Ground state of a quantum graph with one independent loop and four Dirichlet ends

The wires are FG, FH, BO of length 2; AC, GO of length 3; AB, AD, BE, EF, EH, GO, HO of length 6. On each, the Hamiltonian is −d²/dx². At an end marked O, ψ = 0. At the vertices A to H, ψ is continuous and its outgoing slopes add up to zero. Bound the lowest level λ₁.

Bounds are rounded outwards (lower ones down, upper ones up), and the tabulated energies are rounded up. Gaps come from the printed bounds.

The total length is 54, and cutting AB, AC or AD would isolate a part from O, so rearrangement onto an interval with one free end gives λ₁ ≥ π²/11664 ≥ 0.000846.

The torsion function w solves −w″ = 1. Its vertex values, named after the vertices, obey Σ(own − neighbour's)/ℓ = Σℓ/2, summed over a vertex's wires, of lengths ℓ:

4A − B − 2C − D = 45
−A + 5B − E = 42
−2A + 2C = 9
−A + D = 18
−B + 3E − F − H = 54
−E + 7F − 3G − 3H = 30
−F + 2G = 11
−E − 3F + 5H = 42

So (A, B, C, D, E, F, G, H) = (64296, 24696, 66771, 74196, 36084, 26262, 16156, 27594)/550.

wire | ℓ | w, with x from the first end | maximum | ∫w | ∫w²
AB | 6 | 32148/275 − 9x − x²/2 | 116.9 at A | 503.4 | 44840
AC | 3 | 32148/275 + 3x − x²/2 | 121.4 at C | 359.7 | 43135
AD | 6 | 32148/275 + 6x − x²/2 | 134.9 at D | 773.4 | 99867
BE | 6 | 12348/275 + 1774x/275 − x²/2 | 65.61 at E | 349.5 | 20587
EF | 6 | 18042/275 + 13x/550 − x²/2 | 65.61 at x = 13/550 | 358.1 | 21539
EH | 6 | 18042/275 + 47x/110 − x²/2 | 65.70 at x = 47/110 | 365.3 | 22375
FG | 2 | 13131/275 − 4503x/550 − x²/2 | 47.75 at F | 77.8 | 3082
FH | 2 | 13131/275 + 608x/275 − x²/2 | 50.17 at H | 98.6 | 4861
BO | 2 | 12348/275 − 5899x/275 − x²/2 | 44.90 at B | 45.6 | 1374
GO | 6 | 8078/275 − 1564x/825 − x²/2 | 29.37 at G | 106.1 | 2319
GO | 3 | 8078/275 − 13681x/1650 − x²/2 | 29.37 at G | 46.3 | 931
HO | 6 | 13797/275 − 2949x/550 − x²/2 | 50.17 at H | 168.5 | 6002

For a positive function, the least value of −w″/w is a lower bound (Barta), so λ₁ ≥ 1/max w ≥ 0.007412. As a trial state, w gives λ₁ ≤ ∫w/∫w² ≈ 3252/270912, at most 0.01201.

Grounding one more vertex (ψ = 0 there) gives a lowest level of at most λ₂. The new torsion function peaks at 54.53 for A, 90 for B, 57.23 for C, 58.31 for D, 237/2 for E, 2166/17 for F, 131.6 for G and 127.4 for H. With A grounded it has B = 6732/353, C = 9/2, D = 18, E = 18834/353, F = 14985/353, G = 9434/353, H = 15723/353 and peaks on EH, so Barta gives λ₂ ≥ 0.0183.

With more digits, the energy of w is 3252.352/270911.6 ≈ 0.012005, and its variance is 54/270911.6 − 0.012005² ≈ 5.52×10⁻⁵. Temple's bound is 0.012005 − 5.52×10⁻⁵/(0.0183 − 0.012005), so λ₁ ≥ 0.00323, no better than Barta's 0.007412. Each further step solves −v″ = w and replaces w by v. The table gives its energy and variance, and Temple's bound both with λ₂ ≥ 0.0183 and with λ₂ ≥ 0.0242, which an exact count of levels proves.

step | upper | variance | lower, with 0.0183 | with 0.0242 | smaller gap/upper | time so far
1 | 0.012006 | 5.52×10⁻⁵ | 0.00323 | 0.00747 | 38% | <1 ms
2 | 0.010304 | 5.19×10⁻⁶ | 0.00965 | 0.00993 | 3.6% | 2 ms
3 | 0.010001 | 8.9×10⁻⁷ | 0.009893 | 0.009938 | 0.63% | 5 ms
4 | 0.009949 | 1.504×10⁻⁷ | 0.009930 | 0.009938 | 0.11% | 7 ms

With the bound on λ₂ at 2.43 times the last energy, this converges slowly. On a wire of length ℓ, a solution of energy k² is fixed by its end values, which allows an exact count. The number of levels below k² is Σ⌊kℓ/π⌋ plus the number of negative Gaussian pivots of the vertex matrix with diagonal Σ cot kℓ and off-diagonals −1/sin kℓ.

Here every kℓ is below π, so only the pivots count.

k | pivots, A to H | count
0.09969 | 6.18, 7.37, 1.25, 0.051, 1.95, 9.74, 7.04, 0.0038 | 0
0.0997 | 6.18, 7.37, 1.25, 0.051, 1.94, 9.74, 7.04, −0.021 | 1

The count alone gives 0.0099380 ≤ λ₁ ≤ 0.0099401.